The cost of spin 8 in Mt⁸⁹⁺

In atomic units and in the continuum, 20 electrons around a fixed charge 109 have H = Σ (pᵢ²/2 − 109/rᵢ) + Σ 1/rᵢⱼ, with 190 pairs. E is the lowest energy, and E′ the lowest with 18 spins up and 2 down (total spin at least 8). Bound Δ = E′ − E.

Final and intermediate bounds are rounded outwards (lower ones down, upper ones up), with their coefficients rounded in the safe direction. Percentages come from the printed numbers.

1. Bare shells. Each spin has n² places at −11881/(2n²). Freely filled, the shells hold 2, 8, 10. At spin 8 they hold 1, 4, 9, 4 up and 1, 1 down. Without repulsion,
E ≥ −(11881/2)·(2 + 8/4 + 10/9) = −273263/9 ≥ −30363,
E′ ≥ −(11881/2)·(2 + 5/4 + 9/9 + 4/16) = −106929/4 ≥ −26733.

2. Screened shells. Let v = δ/(e^(δr) − 1). Lowering the centrifugal 1/r² to v² + δv makes −109v solvable (Eckart), with levels −(109/n − nδ/2)²/2 for all ℓ < n. Once n²δ ≥ 218 a level counts as 0, which is higher. The two fillings give at least
S = −(109 − δ/2)² − 4(109/2 − δ)² − 5(109/3 − 3δ/2)² = −273263/9 + 1090δ − 31δ²/2;
S′ = −(109 − δ/2)² − (5/2)(109/2 − δ)² − (9/2)(109/3 − 3δ/2)² = −201977/8 + 872δ − 103δ²/8, if δ ≥ 109/8, which unbinds n = 4 and leaves 4 of the 20 at zero energy.
A cloud with potential Q(1/r − v) turns p²/2 − 109/r into Q/109 of the screened operator plus 1 − Q/109 of the bare one, and each is filled separately.

3. Onsager's inequality. The kernel (1 − e^(−μr))/r < 1/r is positive definite, and completing its square about a potential u(r)/r with u(0) = 0 gives Σ 1/rᵢⱼ ≥ Σ u(rᵢ)/rᵢ − ½∫(u′² + u″²/μ²)dr − 10μ. For u = Q(1 − rv) the integral term is Q²(δ + δ³/(5μ²))(15 − π²)/36, and (15 − π²)/36 < 1/7. Here and below, the rows show each energy's best Q from a scan of integers, and one other.
Q = 20, μ = 1.3δ: E ≥ (20/109)S − (89/109)·30363 − (400/7 + 400/(35·1.3²) + 20·1.3/2)δ ≥ −30363 + 123.0δ − 2.845δ², at least −29034 for δ = 22.
Q = 22, μ = 1.4δ: E ≥ (22/109)S − (87/109)·30363 − (484/7 + 484/(35·1.4²) + 20·1.4/2)δ ≥ −30363 + 129.8δ − 3.129δ², at least −29018 for δ = 21.
Q = 20, μ = 1.3δ: E′ ≥ (20/109)S′ − (89/109)·26733 − (400/7 + 400/(35·1.3²) + 20·1.3/2)δ ≥ −26461 + 83.09δ − 2.363δ², at least −25731 for δ = 18.
Q = 21, μ = 1.4δ: E′ ≥ (21/109)S′ − (88/109)·26733 − (441/7 + 441/(35·1.4²) + 20·1.4/2)δ ≥ −26447 + 84.57δ − 2.481δ², at least −25727 for δ = 17.

4. Trial states. For this bound, take the fillings 1s² 2p⁶ 2s² 3d¹⁰ and 1s² 2p⁴ 2s¹ 3d⁵ 3s¹ 3p³ 4f⁴, which needn't be the atom's own. Average over determinants and drop exchange. By Newton's theorem each pair repels by at most ⟨1/r⟩ of its later member, so each subshell sees a point charge Z* and can be hydrogenic. Within a nodeless one there is a further factor 1 − C(4n, 2n)/16ⁿ, at most 5/8 for 1s, 0.73 for 2p, 0.78 for 3d and 0.81 for 4f. Some combination of hydrogenic 2p and 3p is orthogonal to the 2p already chosen, and serves as 3p with energy at most −Z*²/18; likewise for 2s and 3s.
1s²: Z* = 109 − 5/16 = 108.6875, energy −2·108.6875²/2 ≤ −11812
2p⁶: Z* = 109 − 2 − 2.5·0.73 = 105.175, energy −6·105.175²/8 ≤ −8296
2s²: Z* = 109 − 8 − 0.5 = 100.5, energy −2·100.5²/8 ≤ −2525
3d¹⁰: Z* = 109 − 10 − 4.5·0.78 = 95.49, energy −10·95.49²/18 ≤ −5065
The sum gives E ≤ −27698.
1s²: Z* = 109 − 5/16 = 108.6875, energy −2·108.6875²/2 ≤ −11812
2p⁴ (3↑, 1↓): Z* = 109 − 2 − 1.5·0.73 = 105.905, energy −4·105.905²/8 ≤ −5607
2s¹ (1↑, 0↓): Z* = 109 − 6 = 103, energy −103²/8 ≤ −1326
3d⁵ (5↑, 0↓): Z* = 109 − 7 − 2·0.78 = 100.44, energy −5·100.44²/18 ≤ −2802
3s¹ (1↑, 0↓): Z* = 109 − 12 = 97, energy −97²/18 ≤ −522
3p³ (3↑, 0↓): Z* = 109 − 13 − 1 = 95, energy −3·95²/18 ≤ −1504
4f⁴ (4↑, 0↓): Z* = 109 − 16 − 1.5·0.81 = 91.785, energy −4·91.785²/32 ≤ −1053
The sum gives E′ ≤ −24626.

Result: Δ ≥ 27698 − 25727 = 1971 and Δ ≤ 29018 − 24626 = 4392. So the ground state of Mt⁸⁹⁺ has spin at most 7. The bare shells already prove this, with Δ ≥ 965. The interval from 1971 to 4392 is 66.7% as wide as the bare value of Δ, which step 1 puts at 30363 − 26733 = 3630. A numerical mean field gives −28116 and −24993, so Δ ≈ 3123 (uncertified).

Second case. The cost of spin 7 in Zn¹⁰⁺. 20 electrons around a fixed charge 30 have H = Σ (pᵢ²/2 − 30/rᵢ) + Σ 1/rᵢⱼ, with 190 pairs. E is the lowest energy, and E′ the lowest with 17 spins up and 3 down (total spin at least 7).

1. Bare shells. Each spin has n² places at −450/n². Freely filled, the shells hold 2, 8, 10. At spin 7 they hold 1, 4, 9, 3 up and 1, 2 down. Without repulsion,
E ≥ −450·(2 + 8/4 + 10/9) = −2300,
E′ ≥ −450·(2 + 6/4 + 9/9 + 3/16) = −16875/8 ≥ −2110.

2. Screened shells. The two fillings give at least
S = −(30 − δ/2)² − 4(15 − δ)² − 5(10 − 3δ/2)² = −2300 + 300δ − 31δ²/2;
S′ = −(30 − δ/2)² − 3(15 − δ)² − (9/2)(10 − 3δ/2)² = −2025 + 255δ − 107δ²/8, if δ ≥ 15/4, which unbinds n = 4 and leaves 3 of the 20 at zero energy.

3. Onsager's inequality. The kernel (1 − e^(−μr))/r < 1/r is positive definite, and completing its square about a potential u(r)/r with u(0) = 0 gives Σ 1/rᵢⱼ ≥ Σ u(rᵢ)/rᵢ − ½∫(u′² + u″²/μ²)dr − 10μ.
Q = 20, μ = 1.3δ: E ≥ (2/3)S − (1/3)·2300 − (400/7 + 400/(35·1.3²) + 20·1.3/2)δ ≥ −2300 + 123.0δ − 10.34δ², at least −1935 for δ = 5.9.
Q = 22, μ = 1.4δ: E ≥ (11/15)S − (4/15)·2300 − (484/7 + 484/(35·1.4²) + 20·1.4/2)δ ≥ −2300 + 129.8δ − 11.37δ², at least −1930 for δ = 5.7.
Q = 20, μ = 1.3δ: E′ ≥ (2/3)S′ − (1/3)·2110 − (400/7 + 400/(35·1.3²) + 20·1.3/2)δ ≥ −2054 + 93.09δ − 8.917δ², at least −1812 for δ = 5.2.
Q = 22, μ = 1.4δ: E′ ≥ (11/15)S′ − (4/15)·2110 − (484/7 + 484/(35·1.4²) + 20·1.4/2)δ ≥ −2048 + 96.80δ − 9.809δ², at least −1810 for δ = 4.9.

4. Trial states.
1s²: Z* = 30 − 5/16 = 29.6875, energy −2·29.6875²/2 ≤ −881
2p⁶: Z* = 30 − 2 − 2.5·0.73 = 26.175, energy −6·26.175²/8 ≤ −513
2s²: Z* = 30 − 8 − 0.5 = 21.5, energy −2·21.5²/8 ≤ −115
3d¹⁰: Z* = 30 − 10 − 4.5·0.78 = 16.49, energy −10·16.49²/18 ≤ −151
The sum gives E ≤ −1660.
1s²: Z* = 30 − 5/16 = 29.6875, energy −2·29.6875²/2 ≤ −881
2p⁵ (3↑, 2↓): Z* = 30 − 2 − 2·0.73 = 26.54, energy −5·26.54²/8 ≤ −440
2s¹ (1↑, 0↓): Z* = 30 − 7 = 23, energy −23²/8 ≤ −66
3d⁵ (5↑, 0↓): Z* = 30 − 8 − 2·0.78 = 20.44, energy −5·20.44²/18 ≤ −116
3s¹ (1↑, 0↓): Z* = 30 − 13 = 17, energy −17²/18 ≤ −16
3p³ (3↑, 0↓): Z* = 30 − 14 − 1 = 15, energy −3·15²/18 ≤ −37
4f³ (3↑, 0↓): Z* = 30 − 17 − 0.81 = 12.19, energy −3·12.19²/32 ≤ −13
The sum gives E′ ≤ −1569.

Result: Δ ≥ 1660 − 1810 = −150 and Δ ≤ 1930 − 1569 = 361. The first says less than the trivial Δ ≥ 0, so these bounds don't exclude spin 7 from the ground state. The interval from 0 to 361 is 190% as wide as the bare value of Δ, which step 1 puts at 2300 − 2110 = 190. A numerical mean field gives −1739 and −1637, so Δ ≈ 102 (uncertified).

Third case. The cost of spin 5 in Nb²¹⁺. 20 electrons around a fixed charge 41 have H = Σ (pᵢ²/2 − 41/rᵢ) + Σ 1/rᵢⱼ, with 190 pairs. E is the lowest energy, and E′ the lowest with 15 spins up and 5 down (total spin at least 5).

1. Bare shells. Each spin has n² places at −1681/(2n²). Freely filled, the shells hold 2, 8, 10. At spin 5 they hold 1, 4, 9, 1 up and 1, 4 down. Without repulsion,
E ≥ −(1681/2)·(2 + 8/4 + 10/9) = −38663/9 ≥ −4296,
E′ ≥ −(1681/2)·(2 + 8/4 + 9/9 + 1/16) = −136161/32 ≥ −4256.

2. Screened shells. The two fillings give at least
S = −(41 − δ/2)² − 4(41/2 − δ)² − 5(41/3 − 3δ/2)² = −38663/9 + 410δ − 31δ²/2;
S′ = −(41 − δ/2)² − 4(41/2 − δ)² − (9/2)(41/3 − 3δ/2)² = −8405/2 + 779δ/2 − 115δ²/8, if δ ≥ 41/8, which unbinds n = 4 and leaves 1 of the 20 at zero energy.

3. Onsager's inequality. The kernel (1 − e^(−μr))/r < 1/r is positive definite, and completing its square about a potential u(r)/r with u(0) = 0 gives Σ 1/rᵢⱼ ≥ Σ u(rᵢ)/rᵢ − ½∫(u′² + u″²/μ²)dr − 10μ.
Q = 20, μ = 1.3δ: E ≥ (20/41)S − (21/41)·4296 − (400/7 + 400/(35·1.3²) + 20·1.3/2)δ ≥ −4296 + 123.0δ − 7.561δ², at least −3796 for δ = 8.1.
Q = 22, μ = 1.4δ: E ≥ (22/41)S − (19/41)·4296 − (484/7 + 484/(35·1.4²) + 20·1.4/2)δ ≥ −4296 + 129.8δ − 8.318δ², at least −3790 for δ = 7.8.
Q = 20, μ = 1.3δ: E′ ≥ (20/41)S′ − (21/41)·4256 − (400/7 + 400/(35·1.3²) + 20·1.3/2)δ ≥ −4230 + 113.0δ − 7.013δ², at least −3775 for δ = 8.1.
Q = 22, μ = 1.4δ: E′ ≥ (22/41)S′ − (19/41)·4256 − (484/7 + 484/(35·1.4²) + 20·1.4/2)δ ≥ −4228 + 118.8δ − 7.714δ², at least −3771 for δ = 7.7.

4. Trial states.
1s²: Z* = 41 − 5/16 = 40.6875, energy −2·40.6875²/2 ≤ −1655
2p⁶: Z* = 41 − 2 − 2.5·0.73 = 37.175, energy −6·37.175²/8 ≤ −1036
2s²: Z* = 41 − 8 − 0.5 = 32.5, energy −2·32.5²/8 ≤ −264
3d¹⁰: Z* = 41 − 10 − 4.5·0.78 = 27.49, energy −10·27.49²/18 ≤ −419
The sum gives E ≤ −3374.
1s²: Z* = 41 − 5/16 = 40.6875, energy −2·40.6875²/2 ≤ −1655
2p⁶: Z* = 41 − 2 − 2.5·0.73 = 37.175, energy −6·37.175²/8 ≤ −1036
2s²: Z* = 41 − 8 − 0.5 = 32.5, energy −2·32.5²/8 ≤ −264
3d⁵ (5↑, 0↓): Z* = 41 − 10 − 2·0.78 = 29.44, energy −5·29.44²/18 ≤ −240
3s¹ (1↑, 0↓): Z* = 41 − 15 = 26, energy −26²/18 ≤ −37
3p³ (3↑, 0↓): Z* = 41 − 16 − 1 = 24, energy −3·24²/18 = −96
4s¹ (1↑, 0↓): Z* = 41 − 19 = 22, energy −22²/32 ≤ −15
The sum gives E′ ≤ −3343.

Result: Δ ≥ 3374 − 3771 = −397 and Δ ≤ 3790 − 3343 = 447. The first says less than the trivial Δ ≥ 0, so these bounds don't exclude spin 5 from the ground state. The interval from 0 to 447 is 1117.5% as wide as the bare value of Δ, which step 1 puts at 4296 − 4256 = 40. A numerical mean field gives −3499 and −3468, so Δ ≈ 31 (uncertified).